A donor in a flat parabolic wire and a perpendicular magnetic field

The confinement has ω_x = 2, and B = 2 lies along z. In effective atomic units and without spin, H = ½(p + A)² + 2x² − 1/r, with A = (0, 2x). Enclose E, the second level with odd parity under (x, y) → (−x, −y), in the 2D continuum.

Bounds, including intermediate ones, are rounded outwards (lower ones down, upper ones up). Gaps and percentages come from the printed numbers.

Expanded, H = H₀ − 1/r with H₀ = ½p² + 4x² + 2x p_y. Its normal modes have Ω⁴ − 8Ω² = 0, or Ω = 0 and 2.828. So its spectrum in the sector starts at E₀ ≈ 1.414.

Giving 0.235p² to the attraction puts its level n = 3/2 at −(2/9)/0.47. Then H₀ − 0.235p² has Ω⁴ − 4.24Ω² = 0, or Ω = 0 and 2.059, so it's at least 1.0295. Together, E ≥ 0.5566.

To prove E ≥ ε, show that H − ε has at most one negative eigenvalue. For a share t of the kinetic energy, write H − ε = [t(p² + λ²)/2 − 1/r] + W. The bracket is diagonal in the Sturmians, which are Coulomb functions with the common exponent λ and ⟨1/r⟩ = 1. Its entries are tλn − 1, with n = radial nodes + |m| + ½, so only the first few are negative. If W ≥ 0, then W ≥ WP(PWP)⁻¹PW for any projector P (Aronszajn), and with P on a few Sturmians that leaves a finite matrix. For one function φ, with w = ⟨s, Wφ⟩ on each Sturmian s, the determinant changes sign, so that one negative eigenvalue is lifted, if ⟨φ, Wφ⟩ + Σw²/(tλn − 1) < 0. Sturmians left out of a table have w = 0.

Take t = 0.19, λ = 2.5 and ε = 0.67. Then H₀ − 0.095p² has Ω⁴ − 6.48Ω² = 0, or Ω = 0 and 2.54558, so it's at least 1.2727. That is at least ε + tλ²/2 = 1.26375, so W ≥ 0. For the single Sturmian φ with n, m = 3/2, 1,
  Wφ = [3.0375/r − 3.795 + 4x² + 2x p_y]φ.
The table has each operator's element between s and φ at λ = 1. By scaling, w is their sum with the weights −3.795/2.5 = −1.518, 4/2.5³ = 0.256 and 2/2.5 = 0.8, plus 3.0375 for s = φ.
s (n, m) | overlap | x² | x p_y | w | tλn − 1 | w²/(tλn − 1)
3/2, 1 | 3/2 | 15/4 | 3/4 | 2.321 | −0.2875 | −18.74
3/2, −1 | 0 | 15/8 | 0 | 0.4800 | −0.2875 | −0.8014
5/2, 1 | −√3/2 | −15√3/4 | −√3/4 | −0.6946 | 0.1875 | 2.573
5/2, −1 | 0 | −15√3/8 | √3/4 | −0.4850 | 0.1875 | 1.255
7/2, 1 | 0 | 15√6/8 | 0 | 1.176 | 0.6625 | 2.088
7/2, −1 | 0 | 15√6/16 | −√6/8 | 0.3429 | 0.6625 | 0.1775
7/2, 3 | 0 | 21√10/16 | 3√10/8 | 2.011 | 0.6625 | 6.104
9/2, 1 | 0 | −3√10/8 | 0 | −0.3036 | 1.1375 | 0.08103
9/2, −1 | 0 | −3√10/16 | 0 | −0.1518 | 1.1375 | 0.020
9/2, 3 | 0 | −3√70/16 | 0 | −0.4016 | 1.1375 | 0.1418
The last column and ⟨φ, Wφ⟩ = 2.321 add up to −4.8 < 0. That lifts one of the two negative eigenvalues, so E ≥ 0.67.

Now P takes all Sturmians with n ≤ N. The upper bound is Rayleigh–Ritz's in the same shells, with its own λ, and both are checked in interval arithmetic.
N | functions | λ | t | lower | upper | gap/binding | seconds, given λ
3/2 | 2 | 2.8 | 0.15 | 0.71 | 4.4 | 19 | 0.01
5/2 | 4 | 2.2 | 0.16 | 0.90 | 4.1 | 17 | 0.01
7/2 | 8 | 3 | 0.086 | 0.96 | 2.6 | 8.5 | 0.01
11/2 | 18 | 2 | 0.13 | 1.05 | 1.81 | 4.0 | 0.01
15/2 | 32 | 2.5 | 0.08 | 1.10 | 1.53 | 2.2 | 0.02
21/2 | 60 | 2.5 | 0.069 | 1.145 | 1.39 | 1.3 | 0.02
29/2 | 112 | 3 | 0.046 | 1.174 | 1.285 | 0.58 | 0.03
41/2 | 220 | 3 | 0.043 | 1.189 | 1.238 | 0.26 | 0.1
57/2 | 420 | 4 | 0.0236 | 1.208 | 1.2241 | 0.084 | 0.6
73/2 | 684 | 4 | 0.0226 | 1.2173 | 1.2221 | 0.025 | 2
With E₀ ≈ 1.41421, the binding energy obeys 0.1921 ≤ E₀ − E ≤ 0.1970, and relative gaps use its lower end. The earlier lower bounds fall short of the best upper one by 346% (shared kinetic energy) and 287% (one-function projection).

Keeping only the lowest angular momenta, at N = 41/2 and the same λ, with t searched afresh:
max abs(m) | its weight in ψ at N = 73/2 (uncertified) | lower | upper
1 | 0.3806 | 0.90 | 3.9
3 | 0.2690 | 1.05 | 1.99
5 | 0.1634 | 1.11 | 1.66
7 | 0.0895 | 1.142 | 1.48
9 | 0.0471 | 1.163 | 1.38

The best Ritz function's moments (uncertified) are ⟨1/r⟩ ≈ 0.338, ⟨x²⟩ ≈ 0.207, ⟨y²⟩ ≈ 17.3 and ⟨L_z⟩ ≈ 0.145.

Other levels, bounded the same way:
sector | level | lower | upper | level − E ≥ | ≤
even m | 1 | −1.58887 | −1.58885 | −2.81097 | −2.80615
odd m | 1 | 0.7865 | 0.7883 | −0.4356 | −0.4290